Ground-space overlaps and the gap of a 5-state chain with a matrix-product ground state

On an infinite chain with the states |0⟩, |1⟩, |2⟩, |3⟩, |4⟩, Ω has amplitudes ⋯A(s₁)A(s₂)⋯, where
A(0) = [[1,0,0], [0,1,0], [0,0,1]]
A(1) = [[0,1,0], [0,0,−2], [1,0,0]]
A(2) = [[3,0,0], [0,−2,0], [0,0,−1]]
A(3) = [[0,0,2], [2,0,0], [0,3,0]]
A(4) = [[0,2,0], [0,0,3], [2,0,0]]
In H = Σhᵢ, each h projects 2 adjacent sites on the kernel of their density matrix in Ω. Bound the bulk gap Δ.

All bounds are rounded outwards (lower ones down, upper ones up). Percentages come from the printed bounds.

The entries of A(s₁)A(s₂) give the 2-site states that occur in Ω:
(1,1): |00⟩ + 3|02⟩ + 2|13⟩ + 3|20⟩ + 9|22⟩ + 2|31⟩ + 4|34⟩ + 4|43⟩
(1,2): |01⟩ + 2|04⟩ + |10⟩ − 2|12⟩ + 3|21⟩ + 6|24⟩ + 6|33⟩ + 2|40⟩ − 4|42⟩
(1,3): 2|03⟩ − 2|11⟩ + 3|14⟩ + 6|23⟩ + 2|30⟩ − 2|32⟩ − 4|41⟩ + 6|44⟩
(2,1): 2|03⟩ − 2|11⟩ − 4|14⟩ − 4|23⟩ + 2|30⟩ + 6|32⟩ + 3|41⟩ + 6|44⟩
(2,2): |00⟩ − 2|02⟩ − 6|13⟩ − 2|20⟩ + 4|22⟩ + 2|31⟩ + 4|34⟩ + 9|43⟩
(2,3): −2|01⟩ + 3|04⟩ − 2|10⟩ + 2|12⟩ + 4|21⟩ − 6|24⟩ + 4|33⟩ + 3|40⟩ − 3|42⟩
(3,1): |01⟩ + 2|04⟩ + |10⟩ + 3|12⟩ − |21⟩ − 2|24⟩ + 6|33⟩ + 2|40⟩ + 6|42⟩
(3,2): 3|03⟩ + |11⟩ + 2|14⟩ − 3|23⟩ + 3|30⟩ − 6|32⟩ + 2|41⟩ + 4|44⟩
(3,3): |00⟩ − |02⟩ + 2|13⟩ − |20⟩ + |22⟩ − 6|31⟩ + 9|34⟩ + 4|43⟩
They span 9 of 25 dimensions. Products of length 2 span all 3×3 matrices and 3 sites have exactly 9 zero-energy states. So on any longer stretch those differ only by their end indices, and Ω is the infinite chain's only one.

Lower bounds. Let εₘ be the least nonzero level of m consecutive terms with open ends. Terms more than 1 apart commute, so their products are ≥ 0, and ‖h‖ ≤ 1. Squaring the block and adding its translates, as Knabe did, then gives Δ ≥ (mεₘ − 1)/(m − 1), which no length below makes positive. A semidefinite program also finds a γ for which H² − γH splits into positive m-term pieces and positive distant products, so Δ ≥ γ.
m | largest matrix | εₘ ≥ | unknowns in the program | γ | seconds
2 | 42 | 0.0804 | 51 | fails (≈ −0.46) | 0.04
3 | 209 | 0.0955 | 2301 | 0.0684 | 6

The transfer map E(X) = ΣA(s)XA(s)ᵀ is [[10,5,4], [4,5,13], [5,9,2]] on X₁₁,X₂₂,X₃₃ and [[−5,4,4], [6,3,4], [5,6,−2]] on X₁₂,X₂₃,X₃₁ (likewise transposed). From (x − 19)(x² + 2x − 39)(x³ + 4x² − 79x − 362)² = 0 its top eigenvalue is λ = 19, with left eigenvector L = diag(1, 1, 1) and right R = diag(121, 133, 106). The next in modulus is 9.084, so the correlation length is 1.36.

Inner products of n-site ground states are entries of Eⁿ, here block by block:
E²: [[140,111,113], [125,162,107], [96,88,141]]; [[69,16,−12], [8,57,28], [1,26,48]]
E³: [[2409,2272,2229], [2433,2398,2820], [2017,2189,1810]]; [[−309,252,364], [442,371,204], [391,370,12]]
They fix δ = ‖G_XY G_YZ − G_XYZ‖, where G projects on the zero-energy states of adjacent stretches X, Y, Z. Following Fannes, Nachtergaele and Werner, cover the chain by blocks XY of m terms, s = |X| = |Z| sites apart. Each is at least εₘ(1 − G), and those projectors add up to an operator with gap at least 1 − 2δ. Averaging over the s placements gives Δ ≥ (s/m)εₘ(1 − 2δ):
2+1+2 sites: δ ≤ 0.67, no bound
2+2+2 sites: δ ≤ 0.26, Δ ≥ (2/3)·0.0955·0.48 ≥ 0.0305
Nachtergaele's martingale method instead sorts an excitation by the leftmost site Z at which it leaves the ground space. If YZ has n sites and m terms, X is infinite and δ√n < 1, then Δ ≥ εₘ(1 − δ√n)²/m:
∞+2+1 sites: δ ≤ 0.276, δ√3 ≤ 0.479, Δ ≥ 0.0804·0.521²/2 ≥ 0.0109
∞+3+1 sites: δ ≤ 0.152, δ√4 ≤ 0.304, Δ ≥ 0.0955·0.696²/3 ≥ 0.0154

One site has density matrix [[360,0,−9,0,0], [0,678,0,0,−128], [−9,0,1727,0,0], [0,0,0,2105,0], [0,−128,0,0,1970]]/6840. A single mode Σₓe^(ikx)(Oₓ − ⟨O⟩)Ω is orthogonal to Ω, so Δ is at most its energy f/S, where f and S are the Fourier sums over all x of ⟨O₀†HOₓ⟩ and of the connected Cₓ = ⟨O₀†Oₓ⟩. Cₓ and S come from unrounded values. The 9 best distinct bounds from the |s⟩⟨t|, with k the best multiple of π/2 or π/3 for each O:
O | ⟨O⟩ | C₀, C₁, C₂ | f | k | S | Δ ≤
|2⟩⟨0| | −1/760 | 0.0526, 0.0133, 0.00362 | 0.0416 + 0.00944 cos k | 0 | 0.0893 | 0.572
|2⟩⟨4| | 0 | 197/684, −2/95, 0.0183 | 0.2286 − 0.008679 cos k | π | 0.3964 | 0.599
|3⟩⟨0| | 0 | 1/19, 0.0162, 0.00782 | 0.0404 + 0.00170 cos k | 0 | 0.115 | 0.367
|3⟩⟨1| | 0 | 113/1140, −0.0183, 0.00789 | 0.0809 − 0.00195 cos k | π | 0.163 | 0.509
|3⟩⟨4| | 0 | 197/684, 527/6498, 0.0293 | 0.228 − 0.00950 cos k | 0 | 0.570 | 0.384
|4⟩⟨0| | 0 | 1/19, 0.0152, 0.00724 | 0.04263 + 0.002021 cos k | 0 | 0.1107 | 0.404
|4⟩⟨1| | −16/855 | 0.0988, −0.0172, 0.0103 | 0.08160 + 0.0004097 cos k | π | 0.1642 | 0.495
|4⟩⟨2| | 0 | 0.252, −2/95, 0.0183 | 0.196 + 0.00931 cos k | π | 0.361 | 0.518
|4⟩⟨3| | 0 | 421/1368, 527/6498, 0.0293 | 0.254 − 0.0139 cos k | 0 | 0.590 | 0.407
Optimizing a plane wave of one tensor that replaces the A's on 1, 2, 3 sites (36, 180, 900 parameters, 4 s) gives Δ ≤ 0.145, 0.125, 0.123 at k = 0.

So 0.0684 ≤ Δ ≤ 0.123, a width of 44% of the upper bound. Overlapping blocks reach 25% of the upper bound, and the martingale method 13%.